A one-dimensional cluster A₂BC with contact forces

The real line holds two bosons A of mass 1, one particle B of mass 4 and one particle C of mass 2. H = Σpᵢ²/2mᵢ + Σgᵢⱼδ(xᵢ − xⱼ) over six pairs (ħ = 1), where g(AA) = 1, g(AB) = 0, g(AC) = −4 and g(BC) = −4. Is A₂BC stable, and where is the bottom E of its spectrum?

Decimal bounds, including those on the margin of stability, are rounded outwards (lower ones down, upper ones up). Percentages come from the printed bounds.

A pair of reduced mass μ has the cusp exp(−κ|x|), with κ = −μg: κ(AA) = −1 × 1/2 = −1/2, κ(AB) = 0 × 4/5 = 0, κ(AC) = 4 × 2/3 = 8/3 and κ(BC) = 4 × 4/3 = 16/3. So AC is bound at −½ × 8/3 × 4 = −16/3 and BC is bound at −½ × 16/3 × 4 = −32/3.

Hall–Post: the internal kinetic energy is the sum of the pairs' relative ones with weights (mᵢ + mⱼ)/8, and each weight divides that pair's energy. Dropping the AA repulsion leaves E ≥ −2 × (16/3)/(3/8) − (32/3)/(3/4) = −128/3 ≥ −42.6667.

Barta: E is at least the least Hψ/ψ of any positive ψ. The product ψ of the six cusps cancels every δ, and decays in each gap at the rate a = Σκ of the pairs spanning it. With vᵢ = −∂ᵢ ln ψ/mᵢ, the six orderings up to reflection have
ordering | a | v | Hψ/ψ = −Σ½mv² | probability
AABC | 13/6, 16/3, 32/3 | −13/6, −19/6, −4/3, 16/3 | −169/72 − 361/72 − 32/9 − 256/9 = −1417/36 | 0.1121
AACB | 13/6, 16/3, 16/3 | −13/6, −19/6, 0, 4/3 | −169/72 − 361/72 − 32/9 = −131/12 | 0.2241
ABAC | 13/6, 15/2, 32/3 | −13/6, −4/3, −19/6, 16/3 | −169/72 − 32/9 − 361/72 − 256/9 = −1417/36 | 0.0797
ABCA | 13/6, 15/2, 13/6 | −13/6, −4/3, 8/3, 13/6 | −169/72 − 32/9 − 64/9 − 169/72 = −553/36 | 0.3923
ACAB | 13/6, 15/2, 16/3 | −13/6, −8/3, 13/6, 4/3 | −169/72 − 64/9 − 169/72 − 32/9 = −553/36 | 0.1594
BAAC | 16/3, 15/2, 32/3 | −4/3, −13/6, −19/6, 16/3 | −32/9 − 169/72 − 361/72 − 256/9 = −1417/36 | 0.0324
The least value, in AABC, ABAC and BAAC, proves E ≥ −1417/36 ≥ −39.3612. The probabilities go as 1/Πa, and averaging with their unrounded values gives E ≤ −6871/348 ≤ −19.7442.

The v need not be a gradient. Squaring ∂ᵢ + mᵢvᵢ proves E ≥ −max Σ½mv² whenever the separation speeds of two neighbours, before and after their exchange, add up to at least −2g: −2 for AA, 0 for AB, 8 for AC and 8 for BC. The optimum rounds to this, with v reversed and negated in mirror images.
ordering | v | Σ½mv²
AABC | −1.61, −2.61, −0.92, 3.94 | 21.9185
AACB | −2.87, −3.87, −0.97, 2.17 | 21.9656
ABAC | −1.59, −0.92, −2.61, 3.95 | 21.9654
ABCA | −2.65, −1.54, 2.46, 3.9 | 21.91105
ACAB | −3.91, −2.45, 2.65, 1.54 | 21.901
BAAC | −0.92, −1.59, −2.59, 3.95 | 21.9134
In ABCA, for instance, AB has 1.11 − 1.11 = 0 with BACA, BC has 4 + 4 = 8 with ACBA and CA has 1.44 + 6.56 = 8 with ABAC. Hence E ≥ −21.9656.

For an upper bound, let the rate in a gap depend freely on the two groups that it separates: a = 2.8 for A–ABC, 6.5 for B–A₂C, 9.3 for C–A₂B, 5.8 for A₂–BC and 8 for AB–AC.
ordering | probability | v | Σ½mv² | contacts Σga
AABC | 0.1446 | −2.8, −3, −0.875, 4.65 | 31.57 | 2.8 − 37.2 = −34.4
AACB | 0.2070 | −2.8, −3, −0.35, 1.625 | 13.82 | 2.8 − 23.2 − 26 = −46.4
ABAC | 0.1049 | −2.8, −1.3, −1.3, 4.65 | 29.77 | −37.2
ABCA | 0.3483 | −2.8, −1.3, 2.6, 2.8 | 17.98 | −32 − 11.2 = −43.2
ACAB | 0.1500 | −2.8, −2.6, 1.5, 1.625 | 17.09 | −11.2 − 32 = −43.2
BAAC | 0.0452 | −1.625, −1.5, −1.3, 4.65 | 28.87 | 8 − 37.2 = −29.2
The unrounded entries give E ≤ −20.6474, and sums of 3, 8 and 24 such functions, with identical particles told apart and then symmetrized, give −20.7777, −21.0397 and −21.0827 (1.3 s).

Against E ≤ −21.0827, relative gaps are 102% for Hall–Post, 87% for Barta and 4.0% for the unrounded v, whose bound is −21.9287 (20 ms). Dropping the AA repulsion lowers that to −23.226. Uncertified, the optimum's multipliers (and the trial state) give probability 0.301 (0.336) to ABCA, 0.170 (0.193) to AACB and 0.187 (0.163) to AABC, the trial state's three likeliest orderings, while ⟨δ⟩ is 1.13 (1.29) for AA, 1.82 (2.03) for AB, 2.82 (2.67) for AC and 5.60 (5.52) for BC.

The same bound on the fragments gives thresholds of at least −16.9032 for A + ABC, −32/3 for A₂ + BC, at least −9.7979 for B + A₂C, −16/3 for AB + AC and 0 for C + A₂B. So A₂BC is stable, by at least 4.1795, or about 20% of |E|.